OH⁸⁺ at a bond length of 0.3, 3pπ state: a lower bound for an excited state, by cutting at its nodes

An electron moves around two fixed nuclei on the z axis: A, of charge 8, at z = −0.15, and B, of charge 1, at z = 0.15. Its distances are a from A and b from B. In atomic units, without the constant Coulomb energy between A and B,
  H = −∇²/2 + V, with V = −8/a − 1/b.
Use the prolate spheroidal coordinates λ = 10(a + b)/3 and μ = 10(a − b)/3, and let p = λ² − μ², so that λ ≥ 1, −1 ≤ μ ≤ 1 and V = 140μ/(3p) − 60λ/p. The eigenfunctions with angular momentum 1 about the axis can be taken to be (x + iy) times a function of λ times a function of μ. E is the energy of the one with one node in λ and no nodes in μ, named here by its united-atom limit. Numerically, E ≈ −4.40196 (computed). The task is to prove E ≥ −4.41 without a basis set.

With the factor x + iy taken out, 0.045p(H + 4.41) acts as the sum of
  L = −(λ² − 1)∂²/∂λ² − 4λ∂/∂λ + 0.19845λ² − 2.7λ and
  M = −(1 − μ²)∂²/∂μ² + 4μ∂/∂μ + 2.1μ − 0.19845μ².
Let F be L's eigenvalue with one node, and G be M's with no nodes. If −4.41 is replaced by a higher energy, F + G falls, because p > 0, and it vanishes at E. So the claim is that F + G ≥ 0. Numerically F ≈ 0.2697 and G ≈ −0.2584, so the two lower bounds can afford to lose 0.0113 between them.

To bound an eigenvalue with n nodes, cut the range at any n points. Vanishing there is n conditions, so by the min–max principle the eigenvalue is at least the lowest of the pieces' own lowest eigenvalues, for functions that vanish at the cuts. Nothing is lost if the cuts are at the true nodes. By Barta's inequality, a piece's lowest eigenvalue is at least the infimum of w = Lφ/φ, or Mφ/φ, for any smooth φ that is positive inside it. Take φ to be exp(−S) times a factor that vanishes at the cuts, with separate coefficients in S on each piece. The terms to try are drawn at random from a short list. They are judged by the total over the pieces, since moving the cuts can share out a gain. Optimized values are only computed. The losses come from the printed numbers, as does the final percentage, which is rounded up.

A hydrogen-like 3p orbital with this energy has its radial node at r ≈ 0.673. At that distance from the axis in the midplane, λ = √(1 + 400r²/9), so first cut at λ = 4.6. With only λ in S, some piece has no bound (computed), so include ln(λ) too.
On 1 ≤ λ ≤ 4.6, with φ = (4.6 − λ) exp(−αλ − β ln(λ)),
  w = −β(λ² − 1)/λ² + 4β + (4α − 2.7)λ + 0.19845λ² − 2β(λ² − 1)/(λ(4.6 − λ)) − 2α(λ² − 1)/(4.6 − λ) + 4λ/(4.6 − λ) − (β/λ + α)²(λ² − 1).
The best choice is α ≈ 0.454 and β ≈ 0.003, for which inf w ≈ 0.44.
On λ ≥ 4.6, with φ = (λ − 4.6) exp(−αλ − β ln(λ)),
  w = −β(λ² − 1)/λ² + 4β + (4α − 2.7)λ + 0.19845λ² + 2β(λ² − 1)/(λ(λ − 4.6)) + 2α(λ² − 1)/(λ − 4.6) − 4λ/(λ − 4.6) − (β/λ + α)²(λ² − 1).
The best choice is α ≈ 0.436 and β ≈ 0.096, for which inf w ≈ −0.15.

μ needs no cut.
On −1 ≤ μ ≤ 1, with φ = exp(−αμ),
  w = −α²(1 − μ²) + (2.1 − 4α)μ − 0.19845μ².
The best choice is α ≈ 0.517, for which inf w ≈ −0.2710.

Round 1. The bounds lose 0.42 on F and 0.013 on G, so work on F. The lowest piece is λ ≥ 4.6. A piece's level rises as it shrinks, so adjust the cut numerically, towards equal bounds. Rounded, the new cut is at λ = 4.7576, and inf w on the pieces is 0.2668 and 0.2669.

Round 2. The bounds lose 0.0029 on F and 0.013 on G, so work on G. The best S is about 0.517μ, for which w is −0.240, −0.266, −0.267, −0.243 and −0.198 at μ = −0.9, −0.5, 0, 0.4 and 0.8. Try another term in S:
  term | inf w
  μ³ | −0.2676
  ln(2 + μ) | −0.2649
  ln(2 − μ) | −0.2634
Keep ln(2 − μ), so that S = αμ + β ln(2 − μ).

The bounds are now about 0.2668 and −0.2634, whose sum is safely positive. So it is enough to prove F ≥ 0.265 and G ≥ −0.265. On each piece, try subsets of the terms, and keep the fewest that leave room for rounding. Round their coefficients one at a time, optimizing the rest again. With these rounded coefficients, each piece's inequality is one for a polynomial on an interval, and is proved by Bernstein subdivision:
  1 ≤ λ ≤ 4.7576: φ = (4.7576 − λ) exp(−S) with S = 0.442λ − 0.016 ln(λ) gives w ≥ 0.265
  λ ≥ 4.7576: φ = (λ − 4.7576) exp(−S) with S = 0.4451λ − 0.025 ln(λ) gives w ≥ 0.265
  −1 ≤ μ ≤ 1: φ = exp(−S) with S = 0.5μ − 0.04 ln(2 − μ) gives w ≥ −0.265
Hence F + G ≥ 0, and E ≥ −4.41, which is within 0.19% of the computed E.